Thermal correlation of the spin-½ XYZ model on the martini lattice at T = 20

The infinite martini lattice has sites A, B, C and D in each cell (x,y). The bonds are A–B, A–C, A–D(0,−1), B–C, B–D(−1,0), C–D and their translates, where a bare letter means cell 0. Each site has Pauli matrices X, Y, Z, and H is the sum of −XᵢXⱼ + 2 YᵢYⱼ − 4 ZᵢZⱼ over bonds. Bound ⟨Z₁Z₂⟩, where spin 1 is on A and spin 2 is on B, in any equilibrium state at temperature T = 20 that has all of H's symmetries.

Bounds are rounded outwards (lower ones down, upper ones up), unless marked "about". Gaps come from the printed numbers.

In equilibrium no local operator a can lower the free energy, which gives the energy–entropy balance ⟨a†[H,a]⟩/T ≥ ⟨a†a⟩ ln(⟨a†a⟩/⟨aa†⟩). The right side is convex, and so at least its tangent (1 + t)⟨a†a⟩ − c⟨aa†⟩ whenever c ≥ eᵗ.

Number the nearby sites 3 = C, 4 = D(0,−1), 5 = D(−1,0). Then [H, X₁] = −4iZ₁Y₂ − 8iY₁Z₂ − 4iZ₁Y₃ − 8iY₁Z₃ − 4iZ₁Y₄ − 8iY₁Z₄ and [H, Z₁] = 2iY₁X₂ + 4iX₁Y₂ + 2iY₁X₃ + 4iX₁Y₃ + 2iY₁X₄ + 4iX₁Y₄, and so on. Symmetry, with complex conjugation, reduces the averages needed below to m₁ = ⟨Z₁Z₂⟩, m₂ = ⟨X₁X₂⟩, m₃ = ⟨Y₁Y₂⟩, m₄ = ⟨Y₁Y₄⟩, m₅ = ⟨Z₁Z₄⟩, m₆ = ⟨Y₂Y₄⟩, m₇ = ⟨Z₂Z₄⟩, m₈ = ⟨X₁X₄⟩ and m₉ = ⟨X₂X₄⟩. Each inequality is scaled to whole numbers.

For a lower bound:
a = −iY₂ + X₁Z₂ + iY₁ − Z₁X₂ has ⟨a†a⟩ = 4 − 4m₁ − 4m₂ − 4m₃, ⟨aa†⟩ = 4 + 4m₁ + 4m₂ − 4m₃ and ⟨a†[H,a]⟩ = −40 + 40m₁ + 40m₂ + 40m₃ − 16m₄ + 32m₅ + 16m₆ − 32m₇ + 8m₈ − 8m₉, and with t = 1/4, c = 9/7 gives −65 + 425m₁ + 425m₂ + 65m₃ − 28m₄ + 56m₅ + 28m₆ − 56m₇ + 14m₈ − 14m₉ ≥ 0.
a = −iY₂ − X₁Z₂ − iY₁ − Z₁X₂ has ⟨a†a⟩ = 4 − 4m₁ + 4m₂ + 4m₃, ⟨aa†⟩ = 4 + 4m₁ − 4m₂ + 4m₃ and ⟨a†[H,a]⟩ = −24 + 24m₁ − 8m₂ − 56m₃ − 16m₄ + 32m₅ − 16m₆ − 32m₇ + 8m₈ + 8m₉, and with t = 1/2, c = 5/3 gives −4 + 104m₁ − 98m₂ − 16m₃ − 6m₄ + 12m₅ − 6m₆ − 12m₇ + 3m₈ + 3m₉ ≥ 0.
The positive operator (1 + Z₂Z₄)(1 − Z₁Z₄) gives 1 − m₁ − m₅ + m₇ ≥ 0.
Added with weights 3, 13, 312, these make 65 + 2315m₁ + m₂ − 13m₃ − 162m₄ + 12m₅ + 6m₆ − 12m₇ + 81m₈ − 3m₉ ≥ 0. As no m exceeds 1 in size, m₁ ≥ −71/463, about −0.153.

For an upper bound:
a = X₂ − X₁ + iY₁Z₂ − iZ₁Y₂ has ⟨a†a⟩ = 4 + 4m₁ − 4m₂ + 4m₃, ⟨aa†⟩ = 4 − 4m₁ − 4m₂ − 4m₃ and ⟨a†[H,a]⟩ = 16 + 80m₁ − 16m₂ − 16m₃ − 16m₄ + 32m₅ − 16m₆ + 32m₇ + 8m₈ − 8m₉, and with t = 1, c = 11/4 gives 19 − 75m₁ − 19m₂ − 99m₃ − 4m₄ + 8m₅ − 4m₆ + 8m₇ + 2m₈ − 2m₉ ≥ 0.
a = X₂ + X₁ − iY₁Z₂ − iZ₁Y₂ has ⟨a†a⟩ = 4 + 4m₁ + 4m₂ − 4m₃, ⟨aa†⟩ = 4 − 4m₁ + 4m₂ + 4m₃ and ⟨a†[H,a]⟩ = 48 + 112m₁ + 64m₂ − 48m₃ − 16m₄ + 32m₅ + 16m₆ + 32m₇ + 8m₈ + 8m₉, and with t = 3/2, c = 9/2 gives 26 − 56m₁ + 28m₂ + 64m₃ − 2m₄ + 4m₅ + 2m₆ + 4m₇ + m₈ + m₉ ≥ 0.
a = −iY₂ − X₁Z₂ + iY₁ + Z₁X₂ has ⟨a†a⟩ = 4 + 4m₁ + 4m₂ − 4m₃, ⟨aa†⟩ = 4 − 4m₁ − 4m₂ − 4m₃ and ⟨a†[H,a]⟩ = 40 + 104m₁ + 56m₂ − 40m₃ − 16m₄ + 32m₅ + 16m₆ + 32m₇ + 8m₈ + 8m₉, and with t = 3/2, c = 9/2 gives 25 − 57m₁ − 63m₂ − 25m₃ − 2m₄ + 4m₅ + 2m₆ + 4m₇ + m₈ + m₉ ≥ 0.
The positive operator (1 − Z₂Z₄)(1 − Z₁Z₄) gives 1 + m₁ − m₅ − m₇ ≥ 0.
Added with weights 7, 12, 3, 112, these make 632 − 1256m₁ + 14m₂ − 58m₄ + 4m₅ + 2m₆ + 4m₇ + 29m₈ + m₉ ≥ 0. As no m exceeds 1 in size, m₁ ≤ 93/157, about 0.592.

Imposing this for every a on k connected sites, at 12 equally spaced t up to ±1.1, with stationarity and positive density matrices on k + 1 sites, is a semidefinite program. Gaps are relative to a 14-site cluster's uncertified 0.24.
k | shapes of k sites | unknown averages | m₁ ≥ | m₁ ≤ | gap | time
1 | 2 | 6 | −0.720 | 1.000 | 717% | 0.2 s
2 | 2 | 12 | 0.072 | 0.451 | 158% | 0.3 s
3 | 3 | 102 | 0.146 | 0.343 | 82% | 4 s

At k = 3, the range is [−0.334, 0.996] without the balance inequalities, [0.131, 0.960] with only the negative t, [0.116, 0.343] with only the positive t, and [0.140, 0.354] with four t up to ±0.9. Leaving out stationarity gives [0.145, 0.344]. At other temperatures, with the t spaced to suit, it is [0.048, 0.059] at T = 80, [0.091, 0.135] at T = 40, [0.152, 0.746] at T = 10 and [0.107, 0.963] at T = 5.